From DQ towards DQG, one inequality at a time: H₂SiAl with Al–Si at 3.7 Å, (5e, 6o)

The model geometry is planar C2v, with these bond lengths in Å: Al–Si 2.52; each Si–H 1.51. Angle: H1–Si–H2 106°. From there Al–Si is set to 3.7 Å, the pieces moving rigidly. H is the Coulomb Hamiltonian of 5 electrons in the 6 natural orbitals of a ²B₁ CASSCF/cc-pVDZ solution, with 12 inner orbitals (7 a₁, 2 b₁, 3 b₂) kept full. This finite model is defined by its integrals in double precision, and its lower bounds say nothing about the continuum.

Orbitals (C2v labels; main atomic weights):
1 (a₁): σ(Al–Si); Al 3s 86%, Si 3p 9%
2 (a₁): σ(Al–Si); Si 3p 34%, Al 3p 28%, Si 3s 21%
3 (b₁): Si 3pπ
4 (a₁): σ*(Al–Si); Al 3p 67%, Si 3s 14%
5 (b₁): Al 3pπ
6 (b₂): Al 3p

The determinant Φ with occupations |221000⟩ and unpaired spins up lies at −531.8819 hartree. E is H's lowest doublet eigenvalue, in millihartree (mEh) from there, and −E will be called the correlation energy. Starting from the DQ lower bound, how much does each short violated inequality of type G buy?

Energy bounds are rounded outwards (lower ones down, upper ones up). The gaps and percentages that follow come from the printed numbers.

⟨H⟩ is linear in the one- and two-electron density matrices (the moments), so its minimum under conditions that every state obeys is a lower bound, here certified in interval arithmetic. The minimizing moments are called the optimum. With annihilators a, occupations n = a†a and their total N, ⟨B†B⟩ ≥ 0 for any linear combination B of monomials aa (D), a†a† (Q) or a†a (G). With S_z = S = 1/2, the sum rules are ⟨X(N↑ − 3)⟩ = ⟨X(N↓ − 2)⟩ = ⟨XS₊⟩ = 0 for X = 1 or a†a.

Full CI (56 ²B₁ functions) gives a state Ψ with the leading weights |221000⟩ 0.850, |211100⟩ 0.034, |201200⟩ 0.030, |210110⟩ 0.020, |021002⟩ 0.011, |111002⟩ 0.010 and occupations 1.917, 1.836, 0.977, 0.150, 0.070, 0.051. Ψ proves E ≤ −55.56 and is numerically exact, so a lower bound's gap to that is its own slack. DQ gives E ≥ −284.8, a gap of 413% of the correlation energy, and DQG gives E ≥ −63.47 (14%, in 0.2 s). Each step below finds a few monomials that expose a violation in the last optimum, imposes the condition on all their combinations (a small block of its matrix), and minimizes again. Progress is given as a share of the way from DQ to DQG. Moments are uncertified, and those of the DQ optimum include the occupations 1.345, 0.960, 0.979, 0.484, 0.628, 0.605.

Step 1. The optimum violates G on orbitals 3 [Si 3pπ] and 6 [Al 3p]. For B = a†₃↑a₆↓, B†B = (1−n₃↑)n₆↓ = n₆↓ − n₃↑n₆↓ has the mean 0.001 in Ψ, but −0.214 in that optimum. Then E ≥ −284.5, up by 0.3, and 0.1% of the way.

Step 2. The optimum violates G on orbitals 3 [Si 3pπ] and 6 [Al 3p]. For B = a†₃↓a₆↑, B†B = (1−n₃↓)n₆↑ = n₆↑ − n₃↓n₆↑ has the mean 0.025 in Ψ, but −0.206 in that optimum. Then E ≥ −284.1, up by 0.4, and 0.3% of the way.

Step 3. The optimum violates G on orbitals 1, 2 [σ(Al–Si)] and 3 [Si 3pπ]. Take B₁ = a†₂↓a₃↑ and B₂ = a†₁↓a₃↑.
rounded mean of | Ψ | after step 2
B₁†B₁ = (1−n₂↓)n₃↑ = n₃↑ − n₂↓n₃↑ | 0.058 | 0.366
B₂†B₂ = (1−n₁↓)n₃↑ = n₃↑ − n₁↓n₃↑ | 0.038 | −0.005
B₁†B₂ = −n₃↑a†₁↓a₂↓ | 0.006 | −0.256
The last column's −0.005 for B₂ is already impossible, and the cross term makes it worse. For B = B₁ + 2B₂, ⟨B†B⟩ = 0.366 − 4×0.005 − 4×0.256 = −0.678, against 0.234 in Ψ. Then E ≥ −283.7, up by 0.4, and 0.5% of the way.

Step 4. The optimum violates G on orbitals 1, 2 [σ(Al–Si)] and 4 [σ*(Al–Si)]. Take B₁ = a†₂↓a₄↓ and B₂ = a†₁↑a₂↑.
rounded mean of | Ψ | after step 3
B₁†B₁ = (1−n₂↓)n₄↓ = n₄↓ − n₂↓n₄↓ | 0.059 | 0.098
B₂†B₂ = (1−n₁↑)n₂↑ = n₂↑ − n₁↑n₂↑ | 0.038 | −0.018
B₁†B₂ = a†₄↓a₂↓a†₁↑a₂↑ = a†₁↑a†₄↓a₂↓a₂↑ | 0.003 | −0.141
The last column's −0.018 for B₂ is already impossible, and the cross term makes it worse. For B = B₁ + B₂, ⟨B†B⟩ = 0.098 − 0.018 − 2×0.141 = −0.202, against 0.103 in Ψ. Then E ≥ −283.1, up by 0.6, and 0.8% of the way.

Step 5. The optimum violates G on orbitals 1 [σ(Al–Si)], 3 [Si 3pπ], 4 [σ*(Al–Si)] and 5 [Al 3pπ]. Take B₁ = a†₄↑a₅↑, B₂ = a†₁↓a₃↓ and B₃ = a†₁↑a₅↑.
rounded mean of | Ψ | after step 4
B₁†B₁ = (1−n₄↑)n₅↑ = n₅↑ − n₄↑n₅↑ | 0.036 | 0.197
B₂†B₂ = (1−n₁↓)n₃↓ = n₃↓ − n₁↓n₃↓ | 0.006 | 0.137
B₃†B₃ = (1−n₁↑)n₅↑ = n₅↑ − n₁↑n₅↑ | 0.016 | 0.125
B₁†B₂ = a†₅↑a₄↑a†₁↓a₃↓ = a†₁↓a†₅↑a₄↑a₃↓ | 0.001 | −0.119
B₁†B₃ = −n₅↑a†₁↑a₄↑ | −0.003 | 0.209
B₂†B₃ = a†₃↓a₁↓a†₁↑a₅↑ = −a†₁↑a†₃↓a₅↑a₁↓ | −0.001 | 0.181
For B = B₁ + B₂ − B₃, the last column gives ⟨B†B⟩ = 0.197 + 0.137 + 0.125 − 2×0.119 − 2×0.209 − 2×0.181 = −0.559, against 0.068 in Ψ. Then E ≥ −281.9, up by 1.2, and 1.3% of the way.

Step 6. The optimum violates G on orbitals 1, 2 [σ(Al–Si)]. Take B₁ = a†₂↑a₂↓ and B₂ = a†₁↑a₂↓.
rounded mean of | Ψ | after step 5
B₁†B₁ = (1−n₂↑)n₂↓ = n₂↓ − n₂↑n₂↓ | 0.021 | 0.148
B₂†B₂ = (1−n₁↑)n₂↓ = n₂↓ − n₁↑n₂↓ | 0.024 | 0.034
B₁†B₂ = −n₂↓a†₁↑a₂↑ | 0.008 | −0.181
In the last column the cross term's size exceeds the Cauchy–Schwarz limit √(0.148×0.034) = 0.071. For B = B₁ + B₂, ⟨B†B⟩ = 0.148 + 0.034 − 2×0.181 = −0.180, against 0.061 in Ψ. Then E ≥ −281.6, up by 0.3, and 1.4% of the way.

Step 7. The optimum violates G on orbitals 2 [σ(Al–Si)], 3 [Si 3pπ], 4 [σ*(Al–Si)] and 5 [Al 3pπ]. Take B₁ = a†₂↓a₄↓ and B₂ = a†₃↑a₅↑.
rounded mean of | Ψ | after step 6
B₁†B₁ = (1−n₂↓)n₄↓ = n₄↓ − n₂↓n₄↓ | 0.059 | 0.101
B₂†B₂ = (1−n₃↑)n₅↑ = n₅↑ − n₃↑n₅↑ | 0.026 | −0.008
B₁†B₂ = a†₄↓a₂↓a†₃↑a₅↑ = −a†₃↑a†₄↓a₅↑a₂↓ | −0.015 | 0.147
The last column's −0.008 for B₂ is already impossible, and the cross term makes it worse. For B = B₁ − B₂, ⟨B†B⟩ = 0.101 − 0.008 − 2×0.147 = −0.201, against 0.115 in Ψ. Then E ≥ −281.4, up by 0.2, and 1.5% of the way.

Step 8. The optimum violates G on orbitals 1 [σ(Al–Si)], 3 [Si 3pπ] and 5 [Al 3pπ]. Take B₁ = a†₁↑a₁↓ and B₂ = a†₃↑a₅↓.
rounded mean of | Ψ | after step 7
B₁†B₁ = (1−n₁↑)n₁↓ = n₁↓ − n₁↑n₁↓ | 0.013 | 0.077
B₂†B₂ = (1−n₃↑)n₅↓ = n₅↓ − n₃↑n₅↓ | 0.003 | 0.022
B₁†B₂ = a†₁↓a₁↑a†₃↑a₅↓ = a†₁↓a†₃↑a₅↓a₁↑ | −0.001 | −0.151
In the last column the cross term's size exceeds the Cauchy–Schwarz limit √(0.077×0.022) = 0.041. For B = B₁ + B₂, ⟨B†B⟩ = 0.077 + 0.022 − 2×0.151 = −0.203, against 0.014 in Ψ. Then E ≥ −280.4, up by 1.0, and 2.0% of the way.

Step 9. The optimum violates G on orbitals 2 [σ(Al–Si)], 4 [σ*(Al–Si)] and 6 [Al 3p]. Take B₁ = a†₄↑a₆↓ and B₂ = a†₂↑a₆↓.
rounded mean of | Ψ | after step 8
B₁†B₁ = (1−n₄↑)n₆↓ = n₆↓ − n₄↑n₆↓ | 0.024 | 0.078
B₂†B₂ = (1−n₂↑)n₆↓ = n₆↓ − n₂↑n₆↓ | 0.009 | −0.027
B₁†B₂ = −n₆↓a†₂↑a₄↑ | 0.002 | 0.138
The last column's −0.027 for B₂ is already impossible, and the cross term makes it worse. For B = B₁ − B₂, ⟨B†B⟩ = 0.078 − 0.027 − 2×0.138 = −0.225, against 0.029 in Ψ. Then E ≥ −279.5, up by 0.9, and 2.4% of the way.

Step 10. The optimum violates G on orbitals 3 [Si 3pπ], 4 [σ*(Al–Si)] and 5 [Al 3pπ]. Take B₁ = a†₃↑a₄↓ and B₂ = a†₅↑a₄↓.
rounded mean of | Ψ | after step 9
B₁†B₁ = (1−n₃↑)n₄↓ = n₄↓ − n₃↑n₄↓ | 0.019 | 0.034
B₂†B₂ = n₄↓(1−n₅↑) = n₄↓ − n₄↓n₅↑ | 0.047 | 0.032
B₁†B₂ = −n₄↓a†₅↑a₃↑ | −0.023 | 0.101
In the last column the cross term's size exceeds the Cauchy–Schwarz limit √(0.034×0.032) = 0.033. For B = B₁ − B₂, ⟨B†B⟩ = 0.034 + 0.032 − 2×0.101 = −0.136, against 0.112 in Ψ. Then E ≥ −279.3, up by 0.2, and 2.5% of the way.

Some later steps, taken in the same way:
step | type | the block's lowest eigenvalue | E ≥ | of the way | gap over −E
15 | G | −0.12 | −276.3 | 3.8% | 397%
20 | G | −0.095 | −273.7 | 5.0% | 393%
30 | G | −0.048 | −271.3 | 6.1% | 388%
40 | G | −0.041 | −268.2 | 7.5% | 383%

At step 10, withdrawing the block of step 1, 2, 3, 4, 5, 6, 7, 8, 9 or 10 would cost 1.3, under 0.1, 0.5, 0.7, 1.7, 0.4, 0.1, 1.7, 0.8 or 0.2 mEh. After step 40, the whole matrix still has an eigenvalue of −0.98 in G.